Bottom of the lowest band, from local energies, in a square lattice with plane group p4

A particle in the infinite continuum has H = −∇² + V, where

V = −4 C₁ − 2.5 C₂
C₁ = cos 2x + cos 2y
C₂ = cos(2x − y) + cos(x + 2y)

Lengths are in units of a/2π and energies of (2πħ/a)²/2m, for a square of side a. Reciprocal vectors G = (h, j) have integer entries, and |G|² = h² + j². Bound the least energy E₀, which is measured from V's mean.

Bounds are rounded outwards (lower ones down, upper ones up). Percentages come from the printed numbers.

Term by term, V ≥ v = −(4×2 + 2.5×2) = −13. To improve on E₀ ≥ −13, write H = (∇ + ∇S)†·(∇ + ∇S) + ε, with S real and periodic. Here ε = V + ∇²S − |∇S|² is the local energy of exp(−S). The first term is nonnegative and annihilates exp(−S), so min ε ≤ E₀ ≤ max ε (Barta).

Build S from C₁ and C₂. Each symmetrized wave C below has −∇²C = tC, so its coefficient in ∇Cᵢ·∇Cⱼ is that in CᵢCⱼ times (tᵢ + tⱼ − t)/2.

wave | t | size at most
C₁ | 4 | 2
C₂ | 5 | 2
C₃ = cos x + cos y | 1 | 2
C₄ = cos(2x + y) + cos(x − 2y) | 5 | 2
C₅ = cos 2x cos 2y | 8 | 1
C₆ = cos(3x + y) + cos(x − 3y) | 10 | 2
C₇ = cos(3x + 2y) + cos(2x − 3y) | 13 | 2
C₈ = cos 4x + cos 4y | 16 | 2
C₉ = cos(4x − y) + cos(x + 4y) | 17 | 2
C₁₀ = cos(4x − 2y) + cos(2x + 4y) | 20 | 2

C₁² = 1 + 2 C₅ + (1/2) C₈, so |∇C₁|² = 4 − 2 C₈
C₁C₂ = (1/2) C₃ + (1/2) C₄ + (1/2) C₇ + (1/2) C₉, so ∇C₁·∇C₂ = 2 C₃ + C₄ − C₇ − 2 C₉
C₂² = 1 + C₆ + (1/2) C₁₀, so |∇C₂|² = 5 − (5/2) C₁₀

For S = s₁C₁ + s₂C₂, ε has mean −4 s₁² − 5 s₂², and its terms include C₁ times −4 − 4 s₁ and C₂ times −2.5 − 5 s₂.

The coefficients −1 and −0.5 would make ∇²S cancel V. Tuned for a term-by-term estimate, S = −0.5 C₂ gives
ε = −1.25 − 4 C₁ + 0.625 C₁₀.
The waves add up to at most 9.250 in size, so E₀ ≥ −10.50.

Tuned for the true minimum, S = −0.56 C₁ − 0.2 C₂ gives
ε = −1.4544 − 1.76 C₁ − 1.5 C₂ − 0.448 C₃ − 0.224 C₄ + 0.224 C₇ + 0.6272 C₈ + 0.448 C₉ + 0.1 C₁₀.
Subdivision proves −6.93 ≤ ε ≤ 4.7 everywhere.

Since min ε is concave in S, it can be maximized numerically, and then proved by subdivision. The listed waves join S in order of their terms' sizes in the last ε above. The shortfall is measured from the upper end of −6.054586 ≤ E₀ ≤ −6.054585, which Ritz's method and a Schur complement give in 448 fully symmetric functions (the ground state is positive, so it has that symmetry).

waves in S | rounded coefficients of C₁, C₂ | E₀ ≥ | relative shortfall | time
C₁ and C₂ | −0.56, −0.20 | −6.924 | 14% | 46 ms
+ C₃, C₈ | −0.70, −0.13 | −6.338 | 4.7% | 36 ms
+ C₄, C₇, C₉ | −0.31, −0.19 | −6.198 | 2.4% | 85 ms
+ C₅, C₆, C₁₀ | −0.35, −0.19 | −6.189 | 2.2% | 0.1 s
+ 10 more from the previous row's ε | −0.40, −0.095 | −6.05514 | 0.0092% | 2.5 s

Add one wave to C₁ and C₂ and optimize again, for six of the eight others. C₃ with a rounded coefficient of −1.5 gives E₀ ≥ −6.538 (removing 44% of the shortfall), C₄ with −0.17 gives −6.863 (7.0%), C₇ with 0.036 gives −6.856 (7.8%), C₈ with 0.044 gives −6.429 (57%), C₉ with 0.041 gives −6.519 (47%) and C₁₀ with 0.031 gives −6.563 (42%).

Second-order perturbation theory gives −4²×1/4 − 2.5²×1/5 ≈ −5.250, which is provably too high, by about 13% of |E₀|.